Building the Kantorovich potential of six electrons on 13 sites of a square lattice

A finite lattice model has six electrons, at most one per site. The sites are A (2,0), B (1,1), C (2,1), D (3,1), E (1,2), F (2,2), G (3,2), H (0,3), J (1,3), K (2,3), L (3,3), M (2,4), P (2,5):

      A
    B C D
    E F G
  H J K L
      M
      P

The softened Coulomb pair energy 200/√(r² + 1) is rounded to w = 141, 115, 89, 82, 67, 63, 60, 53, 49, 47, 39 at squared distances r² = 1, 2, 4, 5, 8, 9, 10, 13, 16, 17, 25. The mean occupations are ρ = A 0.9, B 0.6, C 0.6, D 0.3, E 0.9, F 0.6, G 0.3, H 0.4, J 0.5, K 0.4, L 0.2, M 0.2, P 0.1. A plan is a mixture of configurations (lists of occupied sites) with these means, and V is the least mean repulsion of any plan. No quantum state with these occupations has less.

The pair energies are
    B   C   D   E   F   G   H   J   K   L   M   P
A 115 141 115  82  89  82  53  60  63  60  49  39
B     141  89 141 115  82  82  89  82  67  60  47
C         141 115 141 115  67  82  89  82  63  49
D              82 115 141  53  67  82  89  60  47
E                 141  89 115 141 115  82  82  60
F                     141  82 115 141 115  89  63
G                          60  82 115 141  82  60
H                             141  89  63  82  67
J                                 141  89 115  82
K                                     141 141  89
L                                         115  82
M                                             141

Given any potential u on the sites, call a configuration's repulsion minus its sum of u its net energy. If c is the lowest of the 1716 net energies, averaging gives V ≥ c + Σ u_i ρ_i. Start from the Fermi–Amaldi potential, 5/6 of Σ_{j≠i} w_ij ρ_j, rounded: u = A 368, B 480, C 511, D 457, E 471, F 526, G 467, H 388, J 466, K 482, L 427, M 393, P 304. The lowest is BCDHKP, with c = 1214 − 480 − 511 − 457 − 388 − 482 − 304 = −1408, so V ≥ −1408 + 2717.9 = 1309.9.

If every lowest configuration has at most k electrons in a set S, but ρ(S) > k, raising u on S by δ gains δ(ρ(S) − k), until a fuller configuration ties. Each step scans many sets for an S with a large gain. It lists the configurations that are lowest, then one that ties with them soonest and its present net energy.
1. S = AE has ρ = 1.8 but gets none from BCDHKP. ABDHKP has 1 there, at 1112 − 368 − 480 − 457 − 388 − 482 − 304 = −1367, so δ = 41. Now u = (409, 480, 511, 457, 512, 526, 467, 388, 466, 482, 427, 393, 304), c = −1408, V ≥ 1383.7.
2. S = ABCEFHJK has ρ = 4.9 but gets at most 4 from ABDHKP, ADEHLP, BCDHKP. ACEGHK has 5 there, at 1390 − 409 − 511 − 512 − 467 − 388 − 482 = −1379, so δ = 29. Now u = (438, 509, 540, 457, 541, 555, 467, 417, 495, 511, 427, 393, 304), c = −1524, V ≥ 1409.8.
3. S = BCEF has ρ = 2.7 but gets at most 2 from ABDHKP, ACEGHK, BCDHKP. ACEFHM has 3 there, at 1391 − 438 − 540 − 541 − 555 − 417 − 393 = −1493, so δ = 31. Now u = (438, 540, 571, 457, 572, 586, 467, 417, 495, 511, 427, 393, 304), c = −1586, V ≥ 1431.5.
4. S = ABCDEFGJKLM has ρ = 5.5 but gets at most 5 from ACEFHM, ACEGHK, BCDEKP, BCDHKP. ABDFJM has 6 there, at 1342 − 438 − 540 − 457 − 586 − 495 − 393 = −1567, so δ = 19. Now u = (457, 559, 590, 476, 591, 605, 486, 417, 514, 530, 446, 412, 304), c = −1681, V ≥ 1441.
5. S = EFJK has ρ = 2.4 but gets 2 from ABDFJM, ACEFHM, ACEGHK, BCDEKP. ABEFJL has 3 there, at 1501 − 457 − 559 − 591 − 605 − 514 − 446 = −1671, so δ = 10. Now u = (457, 559, 590, 476, 601, 615, 486, 417, 524, 540, 446, 412, 304), c = −1701, V ≥ 1445.
6. S = ABCDEFGHJ has ρ = 5.1 but gets at most 5 from ABDFJM, ABEFJL, ACEFHM, ACEGHK, BCDEKP. ABEFGJ has 6 there, at 1564 − 457 − 559 − 601 − 615 − 486 − 524 = −1678, so δ = 23. Now u = (480, 582, 613, 499, 624, 638, 509, 440, 547, 540, 446, 412, 304), c = −1816, V ≥ 1447.3.
7. S = ABCP has ρ = 2.2 but gets 2 from ABDFJM, ABEFGJ, ABEFJL, ACEFHM, ACEGHK. ABCFJM has 3 there, at 1464 − 480 − 582 − 613 − 638 − 547 − 412 = −1808, so δ = 8. Now u = (488, 590, 621, 499, 624, 638, 509, 440, 547, 540, 446, 412, 312), c = −1832, V ≥ 1448.9.
8. S = ABEKMP has ρ = 3.1 but gets 3 from ABCFJM, ABDFJM, ABEFGJ, ABEFJL, ACEFHM, ACEGHK. ABDEFM has 4 there, at 1424 − 488 − 590 − 499 − 624 − 638 − 412 = −1827, so δ = 5. Now u = (493, 595, 621, 499, 629, 638, 509, 440, 547, 545, 446, 417, 317), c = −1847, V ≥ 1449.4.
9. S = CDEJP has ρ = 2.4 but gets 2 from ABCFJM, ABDEFM, ABDFJM, ABEFGJ, ABEFJL, ACEFHM, ACEGHK. ACEFJP has 4 there, at 1400 − 493 − 621 − 629 − 638 − 547 − 317 = −1845, so δ = 2/2 = 1. Now u = (493, 595, 622, 500, 630, 638, 509, 440, 548, 545, 446, 417, 318), c = −1849, V ≥ 1449.8.

No set is short now, yet the lowest configurations still can't be mixed into ρ. Maximizing over all potentials at once, a linear program, gives u = (497, 598, 623, 501, 630, 637, 509, 443, 548, 543, 446, 416, 320), c = −1855 and V ≥ 1449.9. Its lowest configurations do yield a plan, which attains that bound:
probability | configuration | repulsion | sum of u
0.3 | ACEGHK | 1390 | 3245
0.2 | ABEFJL | 1501 | 3356
0.1 | ABCFJM | 1464 | 3319
0.1 | ABDEFJ | 1556 | 3411
0.1 | ABDEFM | 1424 | 3279
0.1 | ACEFJP | 1400 | 3255
0.1 | BCDEHK | 1483 | 3338
Hence V = 0.3·1390 + 0.2·1501 + 0.1·1464 + 0.1·1556 + 0.1·1424 + 0.1·1400 + 0.1·1483 = 1449.9, which is 180.63 below the mean field, Σ_{i<j} w_ij ρ_i ρ_j = 1630.53. Relative to that 180.63, the gap was 78% initially, 22% after step 2, 2.7% after step 5, 0.55% after step 7 and 0.055% after step 9.

An error in the potential leaves the bound valid, at this price:
change | a lowest configuration | change in c | change in Σ u_i ρ_i | loss
u_A + 5 | ABCEJL | −5 | 4.5 | 0.5
u_A − 5 | BCDEHK | 0 | −4.5 | 4.5
u_C + 5 | ABCEJL | −5 | 3 | 2
u_C − 5 | ABDEFJ | 0 | −3 | 3
u_H + 5 | ABEGHK | −5 | 2 | 3
u_H − 5 | ABCEJL | 0 | −2 | 2
u_G + 5 | ABEFGJ | −5 | 1.5 | 3.5
u_G − 5 | ABCEJL | 0 | −1.5 | 1.5